Building the Kantorovich potential of five electrons on 10 sites of a kagome lattice

A finite lattice model has five electrons, at most one per site. Along two unit vectors at 60°, the sites are A (2,0), B (4,0), C (1,1), D (2,1), E (3,1), F (0,2), G (2,2), H (0,3), J (1,3), K (2,3):

    A   B
   C D E
  F   G
   H J K

The Coulomb pair energy 60/r is rounded to w = 60, 35, 30, 23, 20, 17, 17 at squared distances r² = 1, 3, 4, 7, 9, 12, 13. The mean occupations are ρ = A 0.45, B 0.25, C 0.55, D 0.75, E 0.55, F 0.4, G 0.7, H 0.4, J 0.55, K 0.4. A plan is a mixture of configurations (lists of occupied sites) with these means, and V is the least mean repulsion of any plan. No quantum state with these occupations has less.

The pair energies are
   B  C  D  E  F  G  H  J  K
A 30 60 60 35 30 30 23 23 20
B    23 35 60 17 30 17 20 23
C       60 30 60 35 35 30 23
D          60 35 60 30 35 30
E             23 60 23 30 35
F                30 60 35 23
G                   35 60 60
H                      60 30
J                         60

Given any potential u on the sites, call a configuration's repulsion minus its sum of u its net energy. If c is the lowest of the 252 net energies, averaging gives V ≥ c + Σ u_i ρ_i. Start from u = 0. The lowest configuration is ABFHK, so V ≥ c = 30 + 30 + 23 + 20 + 17 + 17 + 23 + 60 + 23 + 30 = 273.

If every lowest configuration has at most k electrons in a set S, but ρ(S) > k, raising u on S by δ gains δ(ρ(S) − k), until a fuller configuration ties. Each step scans many sets for an S with a large gain. It lists the configurations that are lowest, then one that ties with them soonest and its present net energy.
1. S = CDEFGHJ has ρ = 3.9 but gets 2 from ABFHK. BCEHK has 3 there, at 299, so δ = 26. Now u = (0, 0, 26, 26, 26, 26, 26, 26, 26, 0), c = 221, V ≥ 322.4.
2. S = DEG has ρ = 2 but gets at most 1 from ABFHK, BCEHK. BCEGH has 2 there, at 348 − 26 − 26 − 26 − 26 = 244, so δ = 23. Now u = (0, 0, 26, 49, 49, 26, 49, 26, 26, 0), c = 198, V ≥ 345.4.
3. S = ACDGJK has ρ = 3.4 but gets 2 from BCEGH, BCEHK. ABFGJ has 3 there, at 305 − 26 − 49 − 26 = 204, so δ = 6. Now u = (6, 0, 32, 55, 49, 26, 55, 26, 32, 6), c = 186, V ≥ 353.8.
4. S = ACDGJK has ρ = 3.4 but gets at most 3 from ABFGJ, BCEGH, BCEHK. BCDGJ has 4 there, at 388 − 32 − 55 − 55 − 32 = 214, so δ = 28. Now u = (34, 0, 60, 83, 49, 26, 83, 26, 60, 34), c = 102, V ≥ 365.
5. S = ADGK has ρ = 2.3 but gets 2 from ABFGJ, BCDGJ, BCDJK. ADFGK has 4 there, at 378 − 34 − 83 − 26 − 83 − 34 = 118, so δ = 16/2 = 8. Now u = (42, 0, 60, 91, 49, 26, 91, 26, 60, 42), c = 86, V ≥ 367.4.
6. S = DEFHJ has ρ = 2.65 but gets 2 from ABFGJ, ADFGK, ADGHK, BCDGJ, BCDJK. ADFGJ has 3 there, at 398 − 42 − 91 − 26 − 91 − 60 = 88, so δ = 2. Now u = (42, 0, 60, 93, 51, 28, 91, 28, 62, 42), c = 82, V ≥ 368.7.
7. S = ABCDEFGH has ρ = 4.05 but gets at most 4 from ABFGJ, ADFGJ, ADFGK, ADGHK, AEFGJ, BCDGJ, BCDJK, CDEHK. BCDGH has 5 there, at 360 − 60 − 93 − 91 − 28 = 88, so δ = 6. Now u = (48, 6, 66, 99, 57, 34, 97, 34, 62, 42), c = 58, V ≥ 369.

The lowest configurations can now be mixed into ρ, and such a plan attains the bound:
probability | configuration | repulsion | sum of u
0.3 | CDEHK | 60 + 30 + 35 + 23 + 60 + 30 + 30 + 23 + 35 + 30 = 356 | 298
0.25 | AEFGJ | 35 + 30 + 30 + 23 + 23 + 60 + 30 + 30 + 35 + 60 = 356 | 298
0.2 | BCDGJ | 23 + 35 + 30 + 20 + 60 + 35 + 30 + 60 + 35 + 60 = 388 | 330
0.1 | ADFGJ | 60 + 30 + 30 + 23 + 35 + 60 + 35 + 30 + 35 + 60 = 398 | 340
0.05 | ADFGK | 60 + 30 + 30 + 20 + 35 + 60 + 30 + 30 + 23 + 60 = 378 | 320
0.05 | ADGHK | 60 + 30 + 23 + 20 + 60 + 30 + 30 + 35 + 60 + 30 = 378 | 320
0.05 | BCDGH | 23 + 35 + 30 + 17 + 60 + 35 + 35 + 60 + 30 + 35 = 360 | 302
Hence V = 0.3·356 + 0.25·356 + 0.2·388 + 0.1·398 + 0.05·378 + 0.05·378 + 0.05·360 = 369, which is 79.89 below the mean field, Σ_{i<j} w_ij ρ_i ρ_j ≈ 448.89. Relative to that 79.89, the gap was 120% initially, 30% after step 2, 5.0% after step 4 and 0.38% after step 6.

An error in the potential leaves the bound valid, at this price:
change | a lowest configuration | change in c | change in Σ u_i ρ_i | loss
u_D + 5 | ADFGJ | −5 | 3.75 | 1.25
u_D − 5 | ABFGJ | 0 | −3.75 | 3.75
u_C + 5 | BCDGH | −5 | 2.75 | 2.25
u_C − 5 | ABFGJ | 0 | −2.75 | 2.75
u_J + 5 | ABFGJ | −5 | 2.75 | 2.25
u_J − 5 | ADFGK | 0 | −2.75 | 2.75
u_F + 5 | ABFGJ | −5 | 2 | 3
u_F − 5 | ADGHK | 0 | −2 | 2